Euler–Rayleigh sums for a finite-range well in three dimensions

(a) A particle in three dimensions has H = p² − λv, with ħ = 1, v = 1 + r³ for r < 1 and v = 0 beyond. Enclose the coupling λ₁ above which it has a negative level. Also bound the next such coupling λ₂ with the same symmetry.
(b) As in (a), with v = 1 + 2r³ in place of 1 + r³.
(c) As in (a), with v = 1 + 3r³ in place of 1 + r³.

Bounds are rounded outwards (lower ones down, upper ones up). Gaps and percentages come from the rounded numbers as printed.

(a) The lowest state f is radial. Here ∇²f = f″ + 2f′/r, with weight r². At zero energy f ∝ 1/r outside, so f′(1) = −f(1). The regular solution of −∇²f = λvf is Σ(−λ)ᵏfₖ, with f₀ = 1, and each rⁿ in vfₖ puts rⁿ⁺²/((n + 2)(n + 3)) into fₖ₊₁. With cₖ = fₖ(1) + fₖ′(1), Σ(−λ)ᵏcₖ is entire of order ½ and equals Π(1 − λ/λⱼ). Newton's identities give sₖ = Σλⱼ⁻ᵏ, and sₖ^(−1/k) < λ₁ < sₖ₋₁/sₖ.

Order 1:
  f₁ = r²/6 + r⁵/30
  c₁ = 1/2 + 1/5 = 7/10
  s₁ = c₁ = 7/10
so λ₁ ≥ 1.428.

Order 2:
  f₂ = r⁴/120 + r⁷/280 + r¹⁰/3300
  c₂ = 1/24 + 1/35 + 1/300 = 103/1400
  s₂ = c₁s₁ − 2c₂ = 49/100 − 103/700 = 12/35
so λ₁ ≥ 1.7078 and λ₁ ≤ 2.0417.

Order 3:
  f₃ = r⁶/5040 + r⁹/7560 + 179r¹²/7207200 + r¹⁵/792000
  c₃ = 1/720 + 1/756 + 179/554400 + 1/49500 = 3629/1188000
  s₃ = c₁s₂ − c₂s₁ + 3c₃ = 6/25 − 103/2000 + 3629/396000 = 3131/15840
so λ₁ ≥ 1.71668 and λ₁ ≤ 1.73455.

So 1.71668 ≤ λ₁ ≤ 1.73455, a gap of 1.0% of λ₁ itself. Numerically (uncertified) λ₁ ≈ 1.717227. On the same scale the lower bounds 1.42800, 1.70780 and 1.71668 miss it by 17%, 0.55% and 0.032%, and the upper bounds 2.04170 and 1.73455 by 19% and 1.0%.

Removing the first term from s₂, which works best, gives λ₂ ≥ (12/35 − 1/1.73455²)^(−1/2) ≥ 9.7, against about 17.8 (uncertified).

(b) Order 1:
  f₁ = r²/6 + r⁵/15
  c₁ = 1/2 + 2/5 = 9/10
  s₁ = c₁ = 9/10
so λ₁ ≥ 1.111.

Order 2:
  f₂ = r⁴/120 + r⁷/140 + r¹⁰/825
  c₂ = 1/24 + 2/35 + 1/75 = 157/1400
  s₂ = c₁s₁ − 2c₂ = 81/100 − 157/700 = 41/70
so λ₁ ≥ 1.3066 and λ₁ ≤ 1.5366.

Order 3:
  f₃ = r⁶/5040 + r⁹/3780 + 179r¹²/1801800 + r¹⁵/99000
  c₃ = 1/720 + 1/378 + 179/138600 + 2/12375 = 22817/4158000
  s₃ = c₁s₂ − c₂s₁ + 3c₃ = 369/700 − 1413/14000 + 22817/1386000 = 1753/3960
so λ₁ ≥ 1.31211 and λ₁ ≤ 1.32312.

So 1.31211 ≤ λ₁ ≤ 1.32312, a gap of 0.84% of λ₁ itself. Numerically (uncertified) λ₁ ≈ 1.312409. On the same scale the lower bounds 1.11100, 1.30660 and 1.31211 miss it by 15%, 0.44% and 0.023%, and the upper bounds 1.53660 and 1.32312 by 17% and 0.82%.

Removing the first term from s₂, which works best, gives λ₂ ≥ (41/70 − 1/1.32312²)^(−1/2) ≥ 8.3, against about 15.2 (uncertified).

(c) Order 1:
  f₁ = r²/6 + r⁵/10
  c₁ = 1/2 + 3/5 = 11/10
  s₁ = c₁ = 11/10
so λ₁ ≥ 0.909.

Order 2:
  f₂ = r⁴/120 + 3r⁷/280 + 3r¹⁰/1100
  c₂ = 1/24 + 3/35 + 3/100 = 661/4200
  s₂ = c₁s₁ − 2c₂ = 121/100 − 661/2100 = 94/105
so λ₁ ≥ 1.0568 and λ₁ ≤ 1.2288.

Order 3:
  f₃ = r⁶/5040 + r⁹/2520 + 179r¹²/800800 + 3r¹⁵/88000
  c₃ = 1/720 + 1/252 + 179/61600 + 3/5500 = 2713/308000
  s₃ = c₁s₂ − c₂s₁ + 3c₃ = 517/525 − 7271/42000 + 8139/308000 = 295/352
so λ₁ ≥ 1.06065 and λ₁ ≤ 1.06822.

So 1.06065 ≤ λ₁ ≤ 1.06822, a gap of 0.71% of λ₁ itself. Numerically (uncertified) λ₁ ≈ 1.060840. On the same scale the lower bounds 0.90900, 1.05680 and 1.06065 miss it by 14%, 0.38% and 0.018%, and the upper bounds 1.22880 and 1.06822 by 16% and 0.70%.

Removing the first term from s₂, which works best, gives λ₂ ≥ (94/105 − 1/1.06822²)^(−1/2) ≥ 7.2, against about 13.4 (uncertified).